The transverse-field Ising model on a 7-site fragment of the face-centred cubic lattice, at Γ = 3

With Pauli matrices on 7 sites, H = C − Γ Σ Xᵢ and C = Σ J ZᵢZⱼ over 10 bonds:
J = 1 on 1–5, 2–3, 3–4, 3–5, 3–6, 3–7, 4–6, 4–7, 5–7, 6–7
Bound the lowest energy E₀.

Bounds are rounded outwards (lower ones down, upper ones up), and the values g(b) are rounded down before they are summed. Errors come from the printed bounds.

C is least, −6, in 2 configurations, such as {2,4,5,6} down, which frustrates 3–7, 4–6. So −6 − 7×3 = −27 ≤ E₀ ≤ −21, the energy with every X = 1. Give each site half of its bonds' energy, of size at most ½Σ|J|. Xᵢ anticommutes with that, so E₀ ≥ −2×√(3² + 0.5²) − 3×√(3² + 1.5²) − √(3² + 2²) − √(3² + 2.5²) ≥ −23.656.

No off-diagonal element is positive, so E₀ ≥ min Hψ/ψ over configurations, for any ψ > 0 (Barta). Take ψ = r^(C/2) with r = 0.865. If flipping site i raises C by 2bᵢ, then Hψ/ψ = Σ g(bᵢ) with g(b) = −b/2 − 3×0.865ᵇ, which is at least −3.953 at b = 5, −3.68 at 4, −3.442 at 3, −3.245 at 2, −3.095 at 1, −3 at 0, −2.969 at −1, −3.01 at −2, −3.136 at −3, −3.359 at −4, −3.695 at −5. The worst configuration at each value of C:
C | configurations | down spins of the worst | Hψ/ψ
−6 | 2 | {2,4,5,6} | 2g(3) + g(2) + 4g(1) ≥ −22.509
−4 | 16 | {2,4,5} | 2g(3) + 3g(1) + g(0) + g(−1) ≥ −22.138
−2 | 36 | {1,3} | g(5) + 3g(1) + 2g(−1) + g(−2) ≥ −22.186
0 | 36 | {3} | g(5) + g(1) + 4g(−1) + g(−2) ≥ −21.934
2 | 20 | {2,5} | g(3) + 2g(1) + g(−1) + g(−2) + 2g(−3) ≥ −21.883
4 | 8 | {5} | g(3) + g(1) + g(−1) + g(−2) + 3g(−3) ≥ −21.924
6 | 4 | {1,2} | 2g(1) + g(−1) + 3g(−3) + g(−4) ≥ −21.926
8 | 4 | {1} | g(1) + 2g(−1) + 2g(−3) + g(−4) + g(−5) ≥ −22.359
10 | 2 | {} | 2g(−1) + 3g(−3) + g(−4) + g(−5) ≥ −22.4
So Barta's bound is E₀ ≥ −22.509.

The eigenvector certifies −21.68686 ≤ E₀ ≤ −21.68685. It has mean X ≈ 0.97, and weight ≈ 0.040 on the 2 minima of C. Optimized Barta and Rayleigh bounds, with sizes counted after symmetry, and errors from that upper end relative to the 0.68685 that it gains below −21:
  log ψ ∝ C (1 parameter): −22.485 (116%) and −21.6788 (1.2%)
  a weight per bond (8 parameters): −22.014 (48%) and −21.6823 (0.66%)
  + ZᵢZⱼ at distance 2 (14 parameters): −21.750 (9.2%) and −21.68671 (0.020%)
  + all ZᵢZⱼ (16 parameters): −21.733 (6.7%) and −21.68678 (0.010%)
  + any function of each bᵢ (23 parameters): −21.6926 (0.84%) and −21.68685 (<0.01%)
Minimizing ⟨H⟩ subject only to ⟨O†O⟩ ≥ 0 needs no enumeration. It gives −21.702 (2.2%; 54 moments) with O spanned by 1 and single Paulis, −21.702 (2.2%; 101 moments) with bond ZZ too and −21.68688 (<0.01%; 420 moments, 0.1 s) with all bond strings.

The two simple lower bounds at other fields, each retuned, with wC shared out among the sites and the rest bounded by C's minimum:
Γ | w | anticommutation ≥ | r | Barta ≥ | E₀ ≤
0.25 | 0.1 | −7.46 | 0.52 | −6.66 | −6.16
1 | 0.45 | −11.83 | 0.716 | −10.12 | −8.74
10 | 1 | −70.87 | 0.953 | −70.52 | −70.23